Two-electron density-matrix bounds for triplet NiF₂, (16e, 10o)

The model geometry, chosen for the triplet, is linear, with these bond lengths in Å: each Ni–F 1.71. H is the Coulomb Hamiltonian of 16 electrons in the 10 natural orbitals of a ³B₁g CASSCF/def2-SVP solution, with 15 inner orbitals (5 ag, 4 b₁u, 3 b₂u, 3 b₃u) kept full. This finite model is defined by its integrals in double precision, and its lower bounds say nothing about the continuum.

Orbitals (D2h labels; main atomic weights):
1 (b₁u): nonbonding σ; F 2p 89%, F 2s 8%
2 (ag): σ(Ni–F); F 2p 88%
3 (b₂g), 4 (b₃g): π(Ni–F); F 2p 95%
5 (ag): Ni 3dσ
6 (ag), 7 (b₁g): Ni 3dδ
8 (b₂g), 9 (b₃g): Ni 3dπ
10 (ag): σ on Ni; Ni 4s 57%, non-valence 34%

The determinant Φ with occupations |2222222110⟩ and unpaired spins up lies at −1705.4099 hartree. E is H's lowest triplet eigenvalue, in millihartree (mEh) from there, and −E will be called the correlation energy. How closely does each positivity condition bound E, and what does it forbid?

Energy bounds are rounded outwards (lower ones down, upper ones up). The gaps and percentages that follow come from the printed numbers, and are rounded down where marked ≥.

⟨H⟩ is linear in the one- and two-electron density matrices (the moments), so its minimum under conditions that every state obeys is a lower bound, here certified in interval arithmetic. The minimizing moments are called the optimum. With annihilators a, occupations n = a†a and their total N, ⟨B†B⟩ ≥ 0 for any linear combination B of monomials aa (D), a†a† (Q) or a†a (G). For aaa (T1) or a†aa (T2), the three-electron terms cancel in ⟨B†B + BB†⟩ ≥ 0. T2′ is ⟨B†B + CC†⟩ ≥ 0, where C is of type a†aa and B adds single annihilators to it. The moments are averaged over the triplet (Ψ's below, too), and obey the sum rules ⟨S²⟩ = 2 and ⟨X(N − 16)⟩ = 0 for X = 1 or a†a. So the 16 electrons form 35 singlet and 85 triplet pairs, and the 4 holes 2 and 4. The 551 distinct moments fill blocks of these sizes.
operators | Ag | B₁g | B₂g | B₃g | Au | B₁u | B₂u | B₃u
D, Q, spin 0 | 18 | 8 | 10 | 10 | 1 | 4 | 2 | 2
D, Q, spin 1 | 8 | 8 | 10 | 10 | 1 | 4 | 2 | 2
G, spin 0 | 26 | 16 | 20 | 20 | 2 | 8 | 4 | 4
G, spin 1 | 26 | 16 | 20 | 20 | 2 | 8 | 4 | 4
T1, spin 1/2 | 68 | 57 | 62 | 62 | 16 | 25 | 20 | 20
T1, spin 3/2 | 16 | 24 | 22 | 22 | 8 | 8 | 10 | 10
T2, spin 1/2 | 208 | 172 | 188 | 188 | 48 | 76 | 60 | 60
T2, spin 3/2 | 84 | 81 | 84 | 84 | 24 | 33 | 30 | 30

H couples Φ by V = 35 mEh to a function with occupations |2222211220⟩ that lies Δ = 113 above it, so those two alone reach about Δ/2 − √(V² + Δ²/4) = −10. Full CI (172 ³B₁g functions) gives a state Ψ with the leading weights |2222222110⟩ 0.913, |2222211220⟩ 0.077, |2222022112⟩ 0.0043, |2212122211⟩ 0.0014, |2221122121⟩ 0.0014, |2222122111⟩ 0.00096 and occupations 2.000, 1.999, 1.998, 1.998, 1.986, 1.922, 1.922, 1.080, 1.080, 0.016. Another triplet lies only about 9.1 mEh higher, so an optimum may resemble a mixture of states more than Ψ. Ψ proves E ≤ −25.482 and is numerically exact, so a lower bound's gap to that is its own slack. Among cheaper upper bounds, CISD (60 functions) gives −24.10 and CISDT (140 functions) gives −24.54, with excitations counted by orbital occupations.

In the ladder, Pauli caps each spin orbital at one electron. An eigenvalue is the least value of a condition's mean square over B with coefficients of norm 1, and the last column has those below −10⁻⁵ of the next two conditions, at each optimum.
conditions | E ≥ | gap | gap over −E | seconds | eigenvalues
D | −26119 | 26093.518 | 102400% | 0.1 | Q −7.0, G −39
D+Pauli | −21707 | 21681.518 | 85086% | 0.2 | Q −1.0, G −14
DQ | −178.2 | 152.718 | 599% | 0.3 | G −0.37, T1 −0.12
DG | −133.3 | 107.818 | 423% | 0.4 | Q −0.61, T1 −0.60
DQG | −30.05 | 4.568 | 18% | 0.5 | T1 −0.0026, T2 −0.0052
DQG+T1 | −28.78 | 3.298 | 13% | 1.1 | T2 −0.0035, T2′ −0.0052
DQG+T2 | −27.029 | 1.547 | 6.1% | 7.5 | T1 −0.00070, T2′ −0.0022
DQG+T1+T2 | −26.976 | 1.494 | 5.9% | 7.6 | T2′ −0.0021
DQG+T1+T2′ | −25.834 | 0.352 | 1.4% | 6.8 | –

D alone lets orbital 5 [Ni 3dσ] hold 6.63 electrons, and Pauli closes 17% of the D gap.

The D+Pauli optimum violates Q, for example on orbital 1 [nonbonding σ]. For B = a†₁↑a†₁↓, B†B = (1−n₁↑)(1−n₁↓) = 1 − n₁↑ − n₁↓ + n₁↑n₁↓ has the rounded mean 0.000 in Ψ, but −1.000 in that optimum. In all, Q closes 99.3% of the D+Pauli gap. Imposing this inequality alone gives E ≥ −21447, or 1.2% of the gain from Q.

The DQ optimum violates G, for example on orbital 10 [σ on Ni]. For B = a†₁₀↑a₁₀↓, B†B = (1−n₁₀↑)n₁₀↓ = n₁₀↓ − n₁₀↑n₁₀↓ has the mean 0.002 in Ψ, but −0.065 in that optimum. In all, G closes 97% of the DQ gap. Imposing this inequality alone gives E ≥ −171.8, or 4.3% of the gain from G.

The DG optimum violates Q, for example on orbital 8 [Ni 3dπ]. For B = a†₈↑a†₈↓, B†B = (1−n₈↑)(1−n₈↓) = 1 − n₈↑ − n₈↓ + n₈↑n₈↓ has the rounded mean 0.000 in Ψ, but −0.115 in that optimum. In all, Q closes 96% of the DG gap. Imposing this inequality alone gives E ≥ −130.2, or 3.0% of the gain from Q.

The DQG optimum violates T1, for example on orbitals 5 [Ni 3dσ], 6 [Ni 3dδ] and 10 [σ on Ni]. For B = a₁₀↑a₆↓a₅↑ (braces are anticommutators), {B†, B} = n₅↑n₆↓n₁₀↑ + (1−n₅↑)(1−n₆↓)(1−n₁₀↑) = 1 − n₅↑ − n₆↓ − n₁₀↑ + n₅↑n₆↓ + n₅↑n₁₀↑ + n₆↓n₁₀↑ has the mean 0.0012 in Ψ, but −0.0018 in that optimum. In all, T1 closes 28% of the DQG gap. Imposing this inequality alone gives E ≥ −30.03, or 1.6% of the gain from T1. All of T1 on these 3 orbitals gives E ≥ −29.73, or 25% of that gain.

The DQG optimum violates T2, for example on orbitals 5 [Ni 3dσ] and 10 [σ on Ni]. For B = a†₁₀↓a₁₀↑a₅↑, {B†, B} = n₅↑n₁₀↑(1−n₁₀↓) + (1−n₅↑)(1−n₁₀↑)n₁₀↓ = n₁₀↓ + n₅↑n₁₀↑ − n₅↑n₁₀↓ − n₁₀↑n₁₀↓ has the mean 0.0010 in Ψ, but −0.0012 in that optimum. In all, T2 closes 66% of the DQG gap. Imposing this inequality alone gives E ≥ −29.86, or 6.3% of the gain from T2. All of T2 on these 2 orbitals gives E ≥ −29.82, or 7.6% of that gain.

T2 closes 55% of the DQG+T1 gap. Its eigenvalue −0.0035 at that optimum belongs to B = 0.58 n₁₀↓a₁₀↑ + 0.21 n₂↑a₁₀↑ + 0.20 n₃↓a₁₀↑ + 0.20 n₄↓a₁₀↑ + 0.20 n₃↑a₁₀↑ + …

T2′ closes 76% of the DQG+T1+T2 gap. Its eigenvalue −0.0021 at that optimum belongs to B = 0.87 a₁₀↑ − 0.14 a₅↑ + 0.11 n₁₀↓a₅↑ + …

The optima's moments, here and above, are uncertified. In this selection, n with no arrow counts both spins, and S is an orbital's spin.
rounded mean of | Ψ | DQG+T1+T2′ | DQG+T1 | DQG | DQ
n₁ | 2.000 | 2.000 | 1.999 | 1.999 | 1.999
n₂ | 1.999 | 1.999 | 1.996 | 1.996 | 1.966
n₃, n₄ | 1.998 | 1.998 | 1.997 | 1.996 | 1.850
n₅ | 1.986 | 1.979 | 1.961 | 1.952 | 1.390
n₆, n₇ | 1.922 | 1.919 | 1.911 | 1.909 | 1.937
n₈, n₉ | 1.080 | 1.086 | 1.103 | 1.109 | 1.474
n₁₀ | 0.016 | 0.017 | 0.021 | 0.023 | 0.124
a†₁₀↑a†₁₀↓a₅↓a₅↑ | −0.069 | −0.070 | −0.081 | −0.090 | −0.233
a†₁₀↑a†₁₀↓a₁↓a₁↑ | −0.015 | −0.015 | −0.022 | −0.021 | −0.031
a†₁₀↑a†₁₀↓a₂↓a₂↑ | −0.014 | −0.014 | −0.019 | −0.019 | −0.023
S₈·S₉ | 0.230 | 0.227 | 0.217 | 0.213 | 0.063
S₆·S₇ | 0.019 | 0.019 | 0.020 | 0.019 | 0.007

So −25.834 ≤ E ≤ −25.482. CISD provably holds at least 24.10/30.05 ≥ 80.1% of the correlation energy by DQG, and 24.10/25.834 ≥ 93.2% by DQG+T1+T2′.